Temple and Lehmann bounds for a charge with two screening lengths in the d wave

In the continuum in three dimensions, H = −½∇² + V(r) in atomic units, with V(r) = −(30e^(−r) + 2e^(−10r))/r. Bound the lowest level E with ℓ = 2, using N-term polynomials in r times r³ e^(−10r) or in r² times r³ e^(−12.5r²) as reduced radial functions. Errors are relative to the binding energy.

Bounds are rounded outwards (lower ones down, upper ones up), and Temple's parameter ρ is rounded down. Errors and the gap come from the printed numbers; errors marked "under" are worst cases, rounded up.

Temple's bound, E ≥ ⟨H⟩ − σ²/(ρ − ⟨H⟩) with σ² = ⟨H²⟩ − ⟨H⟩², follows from (H − E)(H − ρ) ≥ 0. It needs a ρ above ⟨H⟩ and no higher than the rest of this sector's spectrum. Interval arithmetic shows V + 3/r² ≥ −5.85 + 2.897862/sinh²(2.3r) − 69.218592 sech²(2.3r). That Pöschl–Teller potential, a constant plus ½[α²s(s − 1)/sinh²(αr) − α²b(b + 1) sech²(αr)] with α = 2.3, s = 1.66 and b = 4.64, adds ½[−α²(b − s − 2n)²] to that constant for n nodes. It therefore has its second level at −5.85 + ½[−(2.3·0.98)²] ≈ −8.39, so take ρ = −8.4. For reference, node counting gives −25.2561285 < E < −25.2561283. The tables give the N-term Ritz upper bound, that state's variance and Temple bound, and Lehmann's lower bound. Brackets give errors from the middle of the node count's interval.

For u = r³ e^(−10r), Hu/u = 30/r − 50 − 30e^(−r)/r − 2e^(−10r)/r. ⟨1/r⟩ = 10/3 ≈ 3.3333333, ⟨e^(−r)/r⟩ = 640000000/257298363 ≈ 2.4873847 and ⟨e^(−10r)/r⟩ = 640/2187 ≈ 0.29263832, so ⟨H⟩ ≈ −25.20682. The square is 900/r² − 3000/r + 2500 − 1800e^(−r)/r² + 3000e^(−r)/r + 900e^(−2r)/r² − 120e^(−10r)/r² + 200e^(−10r)/r + 120e^(−11r)/r² + 4e^(−20r)/r², so ⟨H²⟩ ≈ 12000.00000 − 10000.00000 + 2500.00000 − 18804.62800 + 7462.15397 + 7451.05588 − 210.69959 + 58.52766 + 178.83869 + 1.66667 ≈ 636.9153 and σ² ≈ 1.532. Temple subtracts 1.532/16.81 ≈ 0.09114.
With u normalized and ru added, the matrices of 1, H and H² are S ≈ [[1, 0.35], [0.35, 0.14]], H ≈ [[−25.2068, −8.9375], [−8.9375, −3.13413]] and G ≈ [[636.915, 227.514], [227.514, 87.1104]]. From the unrounded entries, Ritz's equation is λ² + 23.24765λ − 50.14156 ≈ 0. Lehmann's bound, the best Temple bound in the span, is the root below ρ of det(G − ρH − λ(H − ρS)), here λ² − 8.375495λ − 851.7024 ≈ 0.
N | Ritz | its σ² | its Temple bound | Lehmann
1 | −25.206 (0.20%) | 1.53 | −25.298 (0.17%) | −25.298 (0.17%)
2 | −25.234 (0.088%) | 2.04 | −25.356 (0.40%) | −25.296 (0.16%)
3 | −25.25595 (0.00071%) | 0.0599 | −25.2596 (0.014%) | −25.2582 (0.0082%)
4 | −25.25600 (0.00051%) | 0.0344 | −25.2581 (0.0078%) | −25.25687 (0.0029%)
6 | −25.2561258 (0.000010%) | 0.00131 | −25.256204 (0.00030%) | −25.256158 (0.00012%)
8 | −25.25612831 (under 8×10⁻⁷%) | 0.0000604 | −25.2561319 (0.000014%) | −25.2561297 (5.1×10⁻⁶%)
At N = 8 (0.1 s), the Ritz state's innermost 1% of probability carries 81% of σ², and its outermost 1% carries 2%. The node count's ρ = −7 would take Lehmann's bound to −25.2561295 (4.4×10⁻⁶%).

For u = r³ e^(−12.5r²), Hu/u = 87.5 − 312.5r² − 30e^(−r)/r − 2e^(−10r)/r. ⟨r²⟩ = 7/50 = 0.14, ⟨e^(−r)/r⟩ ≈ 2.168431 and ⟨e^(−10r)/r⟩ ≈ 0.1666187, so ⟨H⟩ ≈ −21.6362. The square is 7656.25 − 54687.5r² + 97656.25r⁴ − 5250e^(−r)/r + 18750r e^(−r) + 900e^(−2r)/r² − 350e^(−10r)/r + 1250r e^(−10r) + 120e^(−11r)/r² + 4e^(−20r)/r², so ⟨H²⟩ ≈ 7656.2500 − 7656.2500 + 2460.9375 − 11384.2610 + 4616.3750 + 5022.3973 − 58.3165 + 14.5376 + 72.4725 + 0.4353 ≈ 744.578 and σ² ≈ 276.45. Temple subtracts 276.45/13.236 ≈ 20.89.
Adding r²u gives S ≈ [[1, 0.14], [0.14, 0.0252]], H ≈ [[−21.6362, −3.03446], [−3.03446, −0.375735]] and G ≈ [[744.578, 92.666], [92.666, 15.479]]. From the unrounded entries, Ritz's equation is λ² + 12.7353λ − 192.585 ≈ 0. Lehmann's is λ² − 4.48593λ − 1889.42 ≈ 0.
N | Ritz | its σ² | its Temple bound | Lehmann
1 | −21.6 (14%) | 276 | −42.6 (69%) | −42.6 (69%)
2 | −21.6 (14%) | 275.7 | −42.5 (68%) | −41.3 (64%)
3 | −24.1 (4.6%) | 176 | −35.4 (40%) | −31.7 (26%)
4 | −24.1 (4.6%) | 176 | −35.4 (40%) | −31.6 (25%)
6 | −24.78 (1.9%) | 128.4 | −32.7 (29%) | −29.2 (16%)
8 | −25.00 (1.0%) | 97.0 | −30.9 (22%) | −28.1 (11%)
At N = 8 (1.8 s), the Ritz state's innermost 1% of probability carries 68% of σ², and its outermost 1% carries 2%.

With ρ = −8.4, the tables give at best −25.2561297 ≤ E ≤ −25.25612831, a gap of 5.5×10⁻⁶%.